Pairing of 21 active protons in the orbits above ²⁰⁸Pb: quasi-spin bounds

Above a frozen core, the model keeps three levels (h9/2, f7/2, i13/2) at ε = 0, 0.9, 1.6 MeV, with room for 5, 4, 7 time-reversed pairs. Of the 21 protons, one in i13/2 stays unpaired (seniority 1), and its fixed energy 1.6 is left out. With p_j pairs in level j, and S₊ = Σ S_j₊ creating a pair in any state,
H = 1.8 p₂ + 3.2 p₃ − G S₊S₋, G = 0.5 MeV.
Bound the lowest energy E in this sector.

Bounds are rounded outwards (lower ones down, upper ones up), and the terms that go into them to the safe side. Gaps come from the printed numbers, unless stated otherwise.

Blocking leaves Ω = 5, 4, 6 places for 10 pairs. The levels are quasi-spins 5/2, 2, 3, with S_j₊S_j₋ = p_j(Ω_j − p_j + 1). The Fermi sea p = (5, 4, 1) gives E ≤ 10.4 − 0.5·(5·1 + 4·1 + 1·6) = 2.9. The total quasi-spin is ≤ 15/2, so its Casimir gives S₊S₋ ≤ 10·6 = 60 and E ≥ 10.4 − 0.5·60 = −19.6. The state φ that attains 60 fills each level to 2/3, and has energy (2/3)·26.4 − 30 ≤ −12.40.

Cauchy–Schwarz. Here the hole ordering S₊S₋ = S₋S₊ + 5 does better. With weights w = 0.29, 0.27, 0.44 of sum 1, S₋S₊ ≤ Σ S_j₋S_j₊/w_j, so H ≥ Σ f_j(p_j) − 2.5 with convex f_j:
f₁ = −(0.5/0.29)(p + 1)(5 − p), increments −5.17, −1.72, 1.72, 5.17, 8.62
f₂ = 1.8 p − (0.5/0.27)(p + 1)(4 − p), increments −1.90, 1.80, 5.50, 9.21
f₃ = 3.2 p − (0.5/0.44)(p + 1)(6 − p), increments −1.35, 0.93, 3.20, 5.47, 7.75, 10.02
The 10 smallest increments end at 5.47 (next: 5.50) and give p = (4, 2, 4), so E ≥ −8.621 − 7.512 + 1.436 − 2.5 ≥ −17.20.

Schur complement. The state φ draws 10 of 15 places without replacement, so its energy variance is (10·5/14)·[74.4/15 − (26.4/15)²] ≤ 6.652. Orthogonal to φ the quasi-spin is ≤ 13/2, so S₊S₋ ≤ 9·5 and H ≥ 10.4 − 0.5·45 = −12.1. The lower root of (−12.4 − E)(−12.1 − E) = 6.652 gives E ≥ −14.84.

Barta. No off-diagonal element of H is positive, so E is at least the least local energy Hψ/ψ of any ψ > 0. With the amplitude Π x_j^p_j on each placement of the 10 pairs, Hψ/ψ = Σ 2ε_j p_j − G[10 + (Σ p_j/x_j)(Σ (Ω_j − p_j) x_j)]. For x = 1, 0.812, 0.663, the five lowest of the 20 fillings p and the highest are
(5, 4, 1): 10.4 − 0.5·(10 + 11.4345·3.315) ≥ −13.553
(0, 4, 6): 26.4 − 0.5·(10 + 13.9759·5) ≥ −13.540
(5, 0, 5): 16 − 0.5·(10 + 12.5415·3.911) ≥ −13.525
(4, 0, 6): 19.2 − 0.5·(10 + 13.0498·4.248) ≥ −13.518
(5, 3, 2): 11.8 − 0.5·(10 + 11.7112·3.464) ≥ −13.484
(2, 4, 4): 20 − 0.5·(10 + 12.9593·4.326) ≥ −13.031
So E ≥ −13.553.

Two-level pieces. Write H as a sum of two pieces, each with one step of the spectrum and a share of G, so that E is at least the sum of their minima. With q pairs above level k, a piece is tridiagonal in q, for two quasi-spins that Perron–Frobenius makes maximal.
k | piece | quasi-spins | q | lowest ≥
1 | 1.8 q − 0.265 S₊S₋ | 5/2, 5 | 5 to 10 | −4.503
2 | 1.4 q − 0.235 S₊S₋ | 9/2, 3 | 1 to 6 | −8.989
Piece 1 has diagonal (−0.275, 0.73, 2.795, 5.92, 10.105, 15.35) and off-diagonal −0.265·(√150, √224, √216, 12, √50). Shifted by 4.503, its pivots are 4.23, 2.74, 1.56, 0.701, 0.187, 1.1 > 0.
Piece 2 has diagonal (−2.125, −3.31, −3.555, −2.86, −1.225, 1.35) and off-diagonal −0.235·(√90, √192, √252, √240, √150). Shifted by 8.989, its pivots are 6.86, 4.95, 3.29, 1.90, 0.804, 0.031 > 0.
Summing both, E ≥ −13.492.

The projected BCS state (S₁₊ + 0.79 S₂₊ + 0.65 S₃₊)¹⁰|blocked⟩/10! has a squared norm of about 34.5, the t¹⁰ coefficient of (1 + t)⁵ (1 + 0.6241 t)⁴ (1 + 0.4225 t)⁶. It has ⟨p⟩ ≈ 3.86, 2.69, 3.45 and, from unrounded values, Σ 2ε_j⟨p_j⟩ ≤ 15.87229 and ⟨S₊S₋⟩ ≥ 58.27566, so E ≤ 15.87229 − 0.5·58.27566 ≤ −13.2655. Barta's least and greatest local energies Hψ/ψ for a converged ψ > 0 (20 components, 8 ms) give −13.2662 ≤ E ≤ −13.2661, with ⟨p⟩ ≈ 3.85, 2.69, 3.45. That upper bound is a gain of 16.1661 MeV on the sea, of which this projected state misses 0.0037%.

The column G = 0.5 gives the gap from each lower bound above to −13.2661, as a share of that gain. The other two use their own gains, and retuned, unrounded bounds.
method | G = 0.125 | G = 0.5 | G = 2 | time
Casimir | 293% | 39% | 8.4% | <1 ms
Cauchy–Schwarz | 39% | 24% | 20% | 30 ms
Schur | 235% | 9.7% | 0.081% | <1 ms
Barta | 34% | 1.8% | 0.096% | 20 ms
two-level pieces | 36% | 1.4% | 0.070% | 8 ms